Weighted clusters for the mixed-spin (1/2, 1) Heisenberg model on a bond-depleted hyperoctagon lattice, J = (0.5, 1, 0.6, 0.6)

Spins 1/2 (A, B and D sites) and 1 (C sites) sit on an infinite hyperoctagon lattice with 1/12 of its bonds removed. Its 3D cell has eight sites (A1, A2, B1, B2, C1, C2, D1, D2), and B2(−1,−1,0) is B2 shifted by (−1,−1,0) cells. Each cell's eleven bonds form four symmetry classes:
class 1, J₁ = 0.5: A1–B1, A1–B2, A2–B1, A2–B2(−1,−1,0) (making chains)
class 2, J₂ = 1: C1–D1, C1–D2, C2–D1, C2–D2(1,1,0) (making chains)
class 3, J₃ = 0.6: A1–C2(0,0,−1), A2–C1 (making dimers)
class 4, J₄ = 0.6: B1–B2(0,−1,0) (making dimers)
H = Σ J Sᵢ·Sⱼ counts each bond once, with ħ = 1. Bound the ground-state energy per site, e.

Bounds are rounded outwards (lower ones down, upper ones up). Gaps and percentages come from the printed numbers.

Let c₁, c₂, c₃, c₄ be the means of ⟨S·S⟩ over each class. Then e = 0.25 c₁ + 0.5 c₂ + 0.15 c₃ + 0.075 c₄. Adding angular momenta shows c₁ + c₃ ≥ −5/4 on a two-arm star (A1, B1, C2(0,0,−1)), c₁ + c₄ ≥ −1 on a two-arm star (B1, A1, B2(0,−1,0)), 2c₂ ≥ −3/2 on a two-arm star (D1, C1, C2) and 2c₁ + c₃ ≥ −3/2 on a three-arm star (A1, B1, B2, C2(0,0,−1)). Multiplying by 0.125, 0.075, 0.25 and 0.025 and summing gives e ≥ −0.6438.

Any state bounds e from above. These repeat a unit along the given cell vectors, perhaps with commuting or disjoint gates on top, so that interval arithmetic can evaluate them on the infinite lattice.
optimized unit | repeated by | e ≤
16 unentangled spins | (1,1,0) (1,−1,0) (0,0,1) | −0.4062
16 spins with 22 commuting gates exp(−iθSᶻSᶻ), one a bond, in local axes | (1,1,0) (1,−1,0) (0,0,1) | −0.5406
one 10-site and one 6-site cluster | (1,1,0) (1,−1,0) (0,0,1) | −0.5274
one 10-site and one 6-site cluster joined by one 4-site, two 3-site and one 2-site gate | (1,1,0) (1,−1,0) (0,0,1) | −0.5618

For Anderson's cluster bound, spread one cell's total couplings, 2 for c₁, 4 for c₂, 1.2 for c₃ and 0.6 for c₄, over the matching terms in a cluster, to make an operator W. Averaged over its symmetry copies, ⟨W⟩ = 8e in the ground state, so e ≥ λ/8 for its lowest eigenvalue λ. The weights can be tuned, and other terms added with weights that cancel over equivalent places, since neither changes that average. These are four of 30 clusters tried with tuned weights, each the best trade-off of bound and simplicity in its size range, except IV, picked as a weaker contrast:
I, A1 with its three neighbours and four further sites: A1, C2(0,0,−1), B1, B2, B1(0,1,0), B2(0,−1,0), D1(0,0,−1), D2(1,1,−1)
II, D1 with its two neighbours and six further sites: D1, C1, C2, A2, A1(0,0,1), B1, B1(0,0,1), B2(0,−1,0), B2(0,−1,1)
III, C1 with its three neighbours and six further sites: C1, A2, D1, D2, B1, B2(−1,−1,0), C2, C2(−1,−1,0), B1(−1,0,0), B2(0,−1,0)
IV, A1 with its three neighbours and eight further sites: A1, C2(0,0,−1), B1, B2, A2, A2(1,1,0), B1(0,1,0), B2(0,−1,0), D1(0,0,−1), D2(1,1,−1), A1(0,1,0), A1(0,−1,0)

The table has certified lower bounds on e, with the number of free weights in brackets. The gap is from a row's best bound to the best trial state's energy, relative to that energy's magnitude, 0.5618.
cluster | sites | bonds by class | equal weights | tuned weights | added pair terms | added four-site terms | gap | seconds
I | 8 | 2+2+1+2 | −0.6847 | none free | none free | none free | 22% | <0.1
II | 9 | 2+2+2+2 | −0.6295 | none free | −0.6275 (1) | none free | 12% | 0.1
III | 10 | 2+4+1+2 | −0.5973 | −0.5931 (1) | none free | none free | 5.6% | 0.4
IV | 12 | 6+2+1+2 | −0.6943 | −0.6703 (2) | −0.6675 (4) | not run | 19% | 1
On III, tuned weights close 12% of the gap from −0.5973, added pair terms none and added four-site terms none. The 10 sites of III beat the 12 of IV by 0.0744.

Number the sites of III from 1 to 10. Each row's terms share its weight evenly.
for | terms | equal weight | mean in a ground state of that W | tuned weight
c₁ | 2–5, 2–6 | 2 | −0.325 | 2
c₂ | 1–3, 1–4 | 2 | −0.630 | 2.4
c₂ | 3–7, 4–8 | 2 | −0.814 | 1.6
c₃ | 1–2 | 1.2 | −0.756 | 1.2
c₄ | 5–10, 6–9 | 0.6 | −0.555 | 0.6
Equal weights let c₂ be −0.814 on 3–7 but −0.630 on the equivalent 1–3. Tuning gives these two terms the weights 0.80 and 1.2, and both means become −0.720 in a mixture of the tuned W's lowest states. For total Sᶻ = 1/2, 3/2, 5/2, 7/2, 9/2, W's lowest levels are −4.7447, −4.7447, −4.5881, −4.3496, −2.6411, and no other sector goes below the least of them. With these rounded weights, interval Cholesky factorization proves W ≥ −4.7448, so e ≥ −0.5931.

So −0.5931 ≤ e ≤ −0.5618, which is 0.1556 to 0.1869 below the unentangled state's −0.4062. Quantum Monte Carlo on 1152 sites at temperature 1/20 gives an uncertified −0.5693 ± 0.0001, 76% of the way from the lower bound to the upper.
uncertified mean | optimum of cluster III | best trial state | difference × coefficient in e
c₁ | −0.3354 | −0.2831 | 0.0131
c₂ | −0.7203 | −0.6981 | 0.0111
c₃ | −0.7200 | −0.7179 | 0.0003
c₄ | −0.5474 | −0.4580 | 0.0067
The last column adds up to 0.0312, which differs from cluster III's gap of 0.0313 owing to rounding.

Retuning cluster III, without added terms, at other values of J₄ gives these bounds, beside its uncertified means:
J₄ | e ≥ | c₁ | c₂ | c₃ | c₄
0 | −0.5597 | −0.38 | −0.72 | −0.68 | −0.04
0.2 | −0.5688 | −0.38 | −0.72 | −0.69 | −0.41
0.4 | −0.5801 | −0.36 | −0.72 | −0.70 | −0.49
0.8 | −0.6073 | −0.31 | −0.72 | −0.74 | −0.59
1 | −0.6224 | −0.29 | −0.72 | −0.75 | −0.62
1.4 | −0.6545 | −0.26 | −0.72 | −0.78 | −0.66
Used as a trial state at another J₄, the original ground state has energy e + (0.125 c₄)(J₄ − 0.6), which can't be below that row's bound. Since e ≤ −0.5618, J₄ = 0 gives c₄ ≤ (−0.5597 + 0.5618)/(−0.075) ≤ −0.028.